Bottom of the lowest band, from local energies, in a simple cubic lattice with space group Pm3̄n

A particle in the infinite continuum has H = −∇² + V, where

V = −1.5 C₁ − 2.5 C₂
C₁ = cos 2x + cos 2y + cos 2z
C₂ = cos 2x cos y − cos 2x cos z + cyclic

Lengths are in units of a/2π and energies of (2πħ/a)²/2m, for a cube of side a. Reciprocal vectors G = (h, j, l) have integer entries, and |G|² = h² + j² + l². Bound the least energy E₀, which is measured from V's mean. “+ cyclic” adds the two images, under x → y → z → x, of all the terms before it in its sum.

Bounds are rounded outwards (lower ones down, upper ones up). Percentages come from the printed numbers.

Term by term V ≥ −(1.5×3 + 2.5×6) = −19.5, and subdividing the cell proves V ≥ v = −11.6. To improve on E₀ ≥ −11.6, write H = (∇ + ∇S)†·(∇ + ∇S) + ε, with S real and periodic. Here ε = V + ∇²S − |∇S|² is the local energy of exp(−S). The first term is nonnegative and annihilates exp(−S), so min ε ≤ E₀ ≤ max ε (Barta).

Build S from C₁ and C₂. Each symmetrized wave C below has −∇²C = tC, so its coefficient in ∇Cᵢ·∇Cⱼ is that in CᵢCⱼ times (tᵢ + tⱼ − t)/2.

wave | t | size at most
C₁ | 4 | 3
C₂ | 5 | 6
C₃ = cos(x + y) + cos(x − y) + cyclic | 2 | 6
C₄ = cos 2x cos y cos z + cyclic | 6 | 3
C₅ = cos(2x + 2y) + cos(2x − 2y) + cyclic | 8 | 6
C₆ = cos 3x cos y + cos 3x cos z + cyclic | 10 | 6
C₇ = cos 2x cos 2y cos 2z | 12 | 1
C₈ = cos 3x cos 2y − cos 3x cos 2z + cyclic | 13 | 6
C₉ = cos 3x cos 2y cos z + cos 3x cos y cos 2z + cyclic | 14 | 6
C₁₀ = cos 4x + cos 4y + cos 4z | 16 | 3
C₁₁ = cos 4x cos y − cos 4x cos z + cyclic | 17 | 6
C₁₂ = cos 4x cos y cos z + cyclic | 18 | 3
C₁₃ = cos(3x + 3y) + cos(3x − 3y) + cyclic | 18 | 6
C₁₄ = cos 4x cos 2y + cos 4x cos 2z + cyclic | 20 | 6

C₁² = 3/2 + C₅ + (1/2) C₁₀, so |∇C₁|² = 6 − 2 C₁₀
C₁C₂ = (1/2) C₂ − (1/2) C₈ + (1/2) C₁₁, so ∇C₁·∇C₂ = C₂ + C₈ − 2 C₁₁
C₂² = 3/2 − (3/4) C₃ + (1/2) C₁ + 2 C₄ − (1/2) C₅ − (1/2) C₆ − 3 C₇ + C₉ + (1/2) C₁₀ − C₁₂ − (1/4) C₁₃ + (1/4) C₁₄, so |∇C₂|² = 15/2 − 3 C₃ + (3/2) C₁ + 4 C₄ − (1/2) C₅ + 3 C₇ − 2 C₉ − (3/2) C₁₀ + 4 C₁₂ + C₁₃ − (5/4) C₁₄

For S = s₁C₁ + s₂C₂, ε has mean −6 s₁² − 7.5 s₂², and its terms include C₁ times −1.5 − 4 s₁ − 1.5 s₂² and C₂ times −2.5 − 5 s₂ − 2 s₁s₂.

The coefficients −0.375 and −0.5 would make ∇²S cancel V. Tuned for a term-by-term estimate, S = −0.36 C₁ − 0.071 C₂ gives
ε = −0.8154075 − 0.0675615 C₁ − 2.19612 C₂ + 0.015123 C₃ − 0.020164 C₄ + 0.0025205 C₅ − 0.015123 C₇ − 0.05112 C₈ + 0.010082 C₉ + 0.2667615 C₁₀ + 0.10224 C₁₁ − 0.020164 C₁₂ − 0.005041 C₁₃ + 0.00630125 C₁₄.
The waves add up to at most 15.471 in size, so E₀ ≥ −16.29, which is no better than v.

Tuned for the true minimum, S = −0.19 C₁ − 0.3 C₂ gives
ε = −0.8916 − 0.875 C₁ − 1.114 C₂ + 0.27 C₃ − 0.36 C₄ + 0.045 C₅ − 0.27 C₇ − 0.114 C₈ + 0.18 C₉ + 0.2072 C₁₀ + 0.228 C₁₁ − 0.36 C₁₂ − 0.09 C₁₃ + 0.1125 C₁₄.
Subdivision proves −5.22 ≤ ε ≤ 3.3 everywhere.

Since min ε is concave in S, it can be maximized numerically, and then proved by subdivision. The listed waves join S in order of their terms' sizes in the last ε above. The shortfall is measured from the upper end of −3.583 ≤ E₀ ≤ −3.582, which Ritz's method and a Schur complement give in 737 fully symmetric functions (the ground state is positive, so it has that symmetry).

waves in S | rounded coefficients of C₁, C₂ | E₀ ≥ | relative shortfall | time
C₁ and C₂ | −0.20, −0.30 | −5.22 | 46% | 0.3 s
+ C₃, C₁₁ | −0.20, −0.30 | −4.64 | 30% | 3.9 s
+ C₄, C₉, C₁₂ | −0.12, −0.36 | −4.38 | 22% | 0.7 s
+ C₅, C₆, C₇, C₈, C₁₀, C₁₃, C₁₄ | −0.20, −0.40 | −3.87 | 8.0% | 0.8 s

The dual of the first row minimizes the energy over densities subject only to the uncertainty relation ⟨−∇²⟩ ≥ 4 ⟨C₁⟩²/⟨6 − 2 C₁₀⟩ and those for other mixtures of C₁ and C₂. These means are uncertified:

mean of | relaxed density | ground state
C₁ | 0.74 | 0.79
C₂ | 2.5 | 2.2
−∇² | 2.2 | 3.0

Second-order perturbation theory gives −1.5²×(3/2)/4 − 2.5²×(3/2)/5 ≈ −2.719, which is provably too high, by about 24% of |E₀|.